Limits on short-range order in an alloy on the breathing kagome lattice

The infinite breathing kagome lattice has sites (0,0), (2,0), (0,2), repeated with periods (5,0) and (0,5), with metric R² = x² + xy + y². A fraction θ of the sites hold solute atoms (n = 1), and the rest host atoms (n = 0). Each symmetry class of pairs has a mean P = ⟨nᵢnⱼ⟩ and a Warren–Cowley parameter α = (P − θ²)/(θ − θ²).

class | R² | example | pairs per site
1 | 4 | (0,0) to (2,0) | 1
2 | 9 | (−3,0) to (0,0) | 1
3 | 19 | (−3,0) to (0,2) | 2
4′ | 25 | (0,2) to (5,2) | 1

Bound α₄′ from both sides, over all arrangements with (θ, α₁, α₂, α₃) = (1/2, −0.3, 0.35, 0.35), (1/3, 0.2, 0.1, 0.15), (2/5, 0.25, 0.5, 0.15), (2/5, −0.05, 0.15, −0.2) or (1/4, 0.3, −0.3, −0.3).

An inequality that holds in every state of a small cluster can be averaged over all the cluster's symmetry images. That makes it a linear constraint on the moments (θ, P₁, P₂, P₃, P₄′) in any configuration, periodic or not. Below, a, b, c, … are the values on a cluster's sites, in order, and brackets give the classes of their pairs. Coexisting domains of periodic structures attain any weighted mean of their moments.

For (1/2, −0.3, 0.35, 0.35), P = (1 + α)/4.
On the equilateral triangle a (0,0), b (2,0), c (0,2) [all pairs in class 1], the integer N = a+b+c has ⟨N⟩ = 3θ and ⟨N²⟩ = 3θ + 6P₁, so (N−1)(N−2) ≥ 0 gives L₁ = 1 − 3θ + 3P₁ ≥ 0.
P₁ = (3θ + L₁ − 1)/3 ≥ 1/6, so α₁ ≥ −1/3. Let I be solute atoms only where y ≡ 2 mod 5 (3-site cell), with moments (1/3, 0, 0, 0, 1/3). Let II be host atoms only where x + y ≡ 0 mod 5 (3-site cell), with moments (2/3, 1/3, 1/3, 1/3, 2/3). The mixture (1/2) I + (1/2) II attains it.
On (0,0), (2,0) [in class 1], L₂ = ⟨b(1−a)⟩ = θ − P₁ ≥ 0.
P₁ = θ − L₂ ≤ 1/2, so α₁ ≤ 1. Let III be the pure host, with moments (0, 0, 0, 0, 0). Let IV be the pure solute, with moments (1, 1, 1, 1, 1). The mixture (1/2) III + (1/2) IV attains it.

Now fix α₁ = −0.3, so that P₁ = 7/40.
On the equilateral triangle a (0,−3), b (−3,0), c (0,0) [all pairs in class 2], (a+b+c−1)(a+b+c−2) ≥ 0 gives L₃ = 1 − 3θ + 3P₂ ≥ 0.
P₂ = (3θ + L₃ − 1)/3 ≥ 1/6, so α₂ ≥ −1/3. Let V be solute atoms only where x − y ≡ 0, 2, 13 mod 15 (9-site cell), with moments (1/3, 1/3, 0, 0, 0). The mixture (19/40) I + (1/40) V + (1/2) II attains it.
On (−3,0), (0,0) [in class 2], L₄ = ⟨a(1−b)⟩ = θ − P₂ ≥ 0.
P₂ = θ − L₄ ≤ 1/2, so α₂ ≤ 1. Let VI be solute atoms only where x − y ≡ 0 mod 3 (9-site cell), with moments (1/3, 0, 1/3, 0, 0). Let VII be solute atoms only where y ≡ 0, 7 mod 10 (6-site cell), with moments (1/2, 1/6, 1/2, 1/6, 1/6). The mixture (3/40) VI + (9/10) VII + (1/40) IV attains it.

Now fix α₂ = 0.35, so that P₁ = 7/40 and P₂ = 27/80.
On (5,0), (0,2), (2,5) [all pairs in class 3], (a+b+c−1)(a+b+c−2) ≥ 0 gives L₅ = 1 − 3θ + 3P₃ ≥ 0.
P₃ = (3θ + L₅ − 1)/3 ≥ 1/6, so α₃ ≥ −1/3. Let VIII be solute atoms only at (5,−3), (0,0), (2,0), (5,0), (0,2), (−3,5), with periods (10,0), (0,10) (12-site cell), with moments (1/2, 1/3, 1/3, 1/6, 0). The mixture (37/80) VI + (1/40) VII + (1/20) VIII + (37/80) II attains it.
On (−3,0), (0,0), (0,2) [bc in class 1; ab in 2; ac in 3], (b+c−a)(b+c−a−1) ≥ 0 gives L₆ = θ + P₁ − P₂ − P₃ ≥ 0.
P₃ = θ + P₁ − P₂ − L₆ ≤ 27/80, so α₃ ≤ 7/20. Let IX be host atoms only where x − y ≡ 0, 7, 8 mod 15 (9-site cell), with moments (2/3, 1/3, 1/3, 2/3, 1/3). The mixture (1/80) III + (39/80) VI + (39/80) IX + (1/80) IV attains it.

Now fix α₃ = 0.35, so that P₁ = 7/40, P₂ = 27/80 and P₃ = 27/80.
On (2,0), (5,0), (0,5) [ab in 2; ac in 3; bc in 4′], (b+c−a)(b+c−a−1) ≥ 0 gives L₇ = θ − P₂ − P₃ + P₄′ ≥ 0.
P₄′ = P₂ + P₃ + L₇ − θ ≥ 7/40, so α₄′ ≥ −3/10. Let X be solute atoms only where x − y ≡ 0, 7, 8 mod 15 (9-site cell), with moments (1/3, 0, 0, 1/3, 0). The mixture (3/80) X + (39/80) VI + (9/20) IX + (1/40) IV attains it.
On (0,0), (−5,2), (0,2) [ac in 1; ab in 3; bc in 4′], (a−b+c)(a−b+c−1) ≥ 0 gives L₈ = θ + P₁ − P₃ − P₄′ ≥ 0.
P₄′ = θ + P₁ − P₃ − L₈ ≤ 27/80, so α₄′ ≤ 7/20. Let XI be solute atoms only where x − y ≡ 0, 2, 3, 7, 8, 10, 13, 20, 27 mod 30 (18-site cell), with moments (1/2, 1/6, 7/18, 5/18, 7/18). The mixture (51/320) X + (117/160) XI + (27/320) IX + (1/40) IV attains it. These bounds on α₄′ span 33% of a lone pair's range, −1 to 1.

For (1/3, 0.2, 0.1, 0.15), P = (1 + 2α)/9, so P₁ = 7/45, P₂ = 2/15 and P₃ = 13/90.
Trivially P₄′ ≥ 0, so α₄′ ≥ −1/2. Let XII be solute atoms only at (5,−3), (−3,0), (0,0), (2,0), (5,2), (0,5), with periods (10,0), (0,10) (12-site cell), with moments (1/2, 1/6, 1/6, 1/3, 0). The mixture (11/45) III + (1/10) VI + (1/6) V + (17/45) XII + (1/9) VIII attains it.
On the sites of L₇, (a+b−c)(a+b−c−1) ≥ 0 gives L₉ = θ + P₂ − P₃ − P₄′ ≥ 0.
P₄′ = θ + P₂ − P₃ − L₉ ≤ 29/90, so α₄′ ≤ 19/20. Let XIII be solute atoms only where x − y ≡ 0, 2, 3, 7, 8, 10, 12, 20, 28 mod 30 (18-site cell), with moments (1/2, 7/18, 1/6, 5/18, 7/18). The mixture (17/60) III + (1/2) I + (1/10) XIII + (7/60) IV attains it. These bounds on α₄′ span 97% of a lone pair's range, −1/2 to 1.

For (2/5, 0.25, 0.5, 0.15), P = (4 + 6α)/25, so P₁ = 11/50, P₂ = 7/25 and P₃ = 49/250.
P₄′ = P₂ + P₃ + L₇ − θ ≥ 19/250, so α₄′ ≥ −7/20. The mixture (27/125) III + (9/50) VI + (24/125) XII + (42/125) VIII + (19/250) IV attains it.
On a (2,0), b (5,0), c (0,2), d (5,2), e (0,5) [ac, bd in 1; ab, ce in 2; ad, ae, bc, de in 3; be, cd in 4′], N = a−b−c+d+e has ⟨N⟩ = θ and ⟨N²⟩ = 5θ − 4P₁ − 4P₂ + 8P₃ − 4P₄′, so N(N−1) ≥ 0 gives L₁₀ = θ − P₁ − P₂ + 2P₃ − P₄′ ≥ 0.
P₄′ = θ − P₁ − P₂ + 2P₃ − L₁₀ ≤ 73/250, so α₄′ ≤ 11/20. The mixture (24/125) III + (36/125) I + (63/250) VI + (9/125) V + (49/250) IV attains it. These bounds on α₄′ span 54% of a lone pair's range, −2/3 to 1.

For (2/5, −0.05, 0.15, −0.2), P = (4 + 6α)/25, so P₁ = 37/250, P₂ = 49/250 and P₃ = 14/125.
On a (2,0), b (5,0), c (0,2), d (5,2), e (0,5), f (2,5) [ac, bd, ef in 1; ab, ce, df in 2; ad, ae, bc, bf, cf, de in 3; af, be, cd in 4′], N = a+b+c+d+e+f has ⟨N⟩ = 6θ and ⟨N²⟩ = 6θ + 6P₁ + 6P₂ + 12P₃ + 6P₄′, so (N−2)(N−3) ≥ 0 gives L₁₁ = 1 − 4θ + P₁ + P₂ + 2P₃ + P₄′ ≥ 0.
P₄′ = 4θ + L₁₁ − 1 − P₁ − P₂ − 2P₃ ≥ 4/125, so α₄′ ≥ −8/15. The mixture (12/125) I + (81/250) VI + (9/50) V + (34/125) XII + (16/125) VIII attains it.
P₄′ = θ − P₁ − P₂ + 2P₃ − L₁₀ ≤ 7/25, so α₄′ ≤ 1/2. The mixture (3/125) III + (63/125) I + (63/250) VI + (27/250) V + (14/125) IV attains it. These bounds on α₄′ span 62% of a lone pair's range, −2/3 to 1.

For (1/4, 0.3, −0.3, −0.3), P = (1 + 3α)/16, so P₁ = 19/160, P₂ = 1/160 and P₃ = 1/160.
On the sites of L₁₁, N = a+b+c+d+e+f has ⟨N⟩ = 6θ and ⟨N²⟩ = 6θ + 6P₁ + 6P₂ + 12P₃ + 6P₄′, so (N−1)(N−2) ≥ 0 gives L₁₂ = 1 − 6θ + 3P₁ + 3P₂ + 6P₃ + 3P₄′ ≥ 0.
P₄′ = (6θ + L₁₂ − 1 − 3P₁ − 3P₂ − 6P₃)/3 ≥ 7/240, so α₄′ ≥ −8/45. Let XIV be solute atoms only where 2x + y ≡ 4 mod 10 (6-site cell), with moments (1/6, 0, 0, 0, 0). Let XV be solute atoms only where 2x + y ≡ 0, 9 mod 10 (6-site cell), with moments (1/3, 0, 0, 1/6, 0). The mixture (1/2) XIV + (7/80) I + (3/80) XV + (3/160) VI + (57/160) V attains it.
P₄′ = θ − P₁ − P₂ + 2P₃ − L₁₀ ≤ 11/80, so α₄′ ≤ 2/5. The mixture (21/80) III + (63/160) I + (27/80) V + (1/160) IV attains it. These bounds on α₄′ span 43% of a lone pair's range, −1/3 to 1.

The searches whose results were kept took 0.02 s, with candidate clusters and inequalities already listed.